Where are the electrons of Lr⁵⁰⁺?

Lr⁵⁰⁺ (iodine-like lawrencium) has 53 electrons and a fixed nucleus, with H = Σᵢ(−½∇ᵢ² − 103/rᵢ) + W (continuum, nonrelativistic, atomic units), where W sums 1/rᵢⱼ over 1378 pairs. Let n count the electrons within R of the nucleus. Bound ⟨n⟩ in an exact ground state, of energy E, for R = 0.019, 0.065, 0.17, 0.34 and 0.47 bohr.

Bounds are rounded outwards (lower ones down, upper ones up). The gap and percentages come from the printed numbers.

The Hartree–Fock determinant [Kr] 4d¹⁰ 4f⁷ ⁸S° gives E ≤ −31953. So for any number t, a lower bound L on H + tn gives, in the ground state, t⟨n⟩ ≥ L − E ≥ L + 31953. Smearing the 53 electrons to Gaussians of width s lowers their repulsion, and their difference from a screening charge (charges q shaped like exp(−r²/a²)) has a positive Coulomb energy. Dropping that square gives Onsager's inequality W ≥ Σᵢu(rᵢ) − D, with u(r) = maxₛ[Σq erf(r/√(a² + s²))/r − 1/(√(2π)s)] and D = ΣΣqq′/√(π(a² + a′²)). That leaves independent electrons, whose lowest levels we add up. At t = 0, (q, a) = (1.7, 0.014), (5.5, 0.039), (15.4, 0.095), (30.3, 0.24) gives D ≤ 7461.74 (the unrounded sum of self-energies near 82.4, 309, 996, 1526 and cross terms near 255, 308, 242, 931, 773, 2040). At a few radii, with one term for each Gaussian and the smeared electron's self-energy last, adding the terms as rounded:

r | best s | u(r) | screened charge 103 − ru
0.01 | 0.010 | 100 + 151 + 181 + 142 − 40 = 534 | 97.7
0.02 | 0.013 | 73 + 140 + 179 + 142 − 31 = 503 | 92.9
0.05 | 0.022 | 33.8 + 97.4 + 163.7 + 139.9 − 18.1 = 416.7 | 82.2
0.1 | 0.035 | 17.0 + 54.6 + 129.0 + 133.4 − 11.4 = 322.6 | 70.7
0.2 | 0.062 | 8.5 + 27.5 + 76.0 + 113.0 − 6.4 = 218.6 | 59.3
0.5 | 0.17 | 3.40 + 11.00 + 30.79 + 59.62 − 2.35 = 102.46 | 51.8

Lower bounds on the filled levels of −½∇² − 103/r + u are 1s² −4785.18, 2s² −924.83, 2p⁶ −902.73, 3s² −304.28, 3p⁶ −293.03, 3d¹⁰ −271.65, 4s² −134.87, 4p⁶ −129.42, 4d¹⁰ −119.22, 4f⁷ −105.57, so E ≥ −24897.09 − 7461.74 ≥ −32359. That gap, 406 or 1.3% of the upper bound's size, gets divided by t, so t can't be small, while a large t distorts the atom.

The term tn is a barrier of radius R for t > 0, which bounds the count from below, and a well for t < 0, which bounds it from above. The screening is refitted each time. The table has the best t tried from a round series, and, if that gives information, a smaller and a larger one.

R | t | L | count
0.019 | 1000 | −30486 | ≥ 1.4
0.019 | 2000 | −28788 | ≥ 1.5
0.019 | 5000 | −24967 | ≥ 1.3
0.019 | −1000 | −34417 | ≤ 2.5
0.019 | −2000 | −36685 | ≤ 2.4
0.019 | −5000 | −45352 | ≤ 2.7
0.065 | 200 | −30442 | ≥ 7.5
0.065 | 500 | −27894 | ≥ 8.1
0.065 | 1000 | −24824 | ≥ 7.1
0.065 | −150 | −33918 | ≤ 13.1
0.065 | −300 | −35592 | ≤ 12.2
0.065 | −700 | −40724 | ≤ 12.6
0.17 | 70 | −30485 | ≥ 20.9
0.17 | 150 | −28515 | ≥ 22.9
0.17 | 300 | −25715 | ≥ 20.7
0.17 | −50 | −33782 | ≤ 36.6
0.17 | −100 | −35285 | ≤ 33.4
0.17 | −200 | −38757 | ≤ 34.1
0.34 | 30 | −31012 | ≥ 31.3
0.34 | 70 | −29430 | ≥ 36.0
0.34 | 150 | −26857 | ≥ 33.9
0.34 | −150 | −39873 | ≤ 52.8
0.34 | −300 | −47684 | ≤ 52.5
0.34 | −700 | −68737 | ≤ 52.6
0.47 | 30 | −30808 | ≥ 38.1
0.47 | 70 | −28913 | ≥ 43.4
0.47 | 150 | −26227 | ≥ 38.1
0.47 | −1000 | −85265 | ≤ 53.4 (no information)

For the barrier of height 2000 and radius 0.019, (q, a) = (1.4, 0.015), (5.8, 0.042), (15.1, 0.097), (30.6, 0.24) gives D ≤ 7286.39 and, per electron, the lower bounds 1s² −3439.31, 2p⁶ −846.59, 2s² −816.02, 3s² −279.91, 3p⁶ −278.41, 3d¹⁰ −273.82, 4s² −127.21, 4p⁶ −124.66, 4d¹⁰ −119.73, 4f⁷ −106.04, so H + tn ≥ −21500.64 − 7286.39 ≥ −28788. Hence ⟨n⟩ ≥ (−28788 + 31953)/2000 ≥ 1.5.

For the well of depth 2000 and radius 0.019, (q, a) = (1.9, 0.013), (5.4, 0.035), (15.8, 0.093), (29.9, 0.24) gives D ≤ 7728.73 and, per electron, the lower bounds 1s² −6326.95, 2p⁶ −1009.48, 2s² −998.40, 3s² −319.75, 3p⁶ −318.40, 3d¹⁰ −268.22, 4s² −139.55, 4p⁶ −137.23, 4d¹⁰ −118.17, 4f⁷ −104.57, so H + tn ≥ −28955.85 − 7728.73 ≥ −36685. Hence ⟨n⟩ ≤ (−36685 + 31953)/(−2000) ≤ 2.4.

Taking the best rows, and that the count lies between 0 and 53:

R | subshells with ⟨r⟩ < R | determinant's count | certified count | enclosed charge 103 − ⟨n⟩
0.019 | 1s | 2.0 | 1.5 to 2.4 | 100.6 to 101.5
0.065 | 1s 2s 2p | 9.9 | 8.1 to 12.2 | 90.8 to 94.9
0.17 | 1s 2s 2p 3s 3p 3d | 27.5 | 22.9 to 33.4 | 69.6 to 80.1
0.34 | 1s 2s 2p 3s 3p 3d 4s 4p 4d 4f | 46.2 | 36.0 to 52.5 | 50.5 to 67.0
0.47 | 1s 2s 2p 3s 3p 3d 4s 4p 4d 4f | 52.0 | 43.4 to 53.0 | 50.0 to 59.6

The intervals span 45%, 41%, 38%, 36% and 18% of the determinant's counts. On average at most 9.6 electrons lie beyond 0.47 bohr.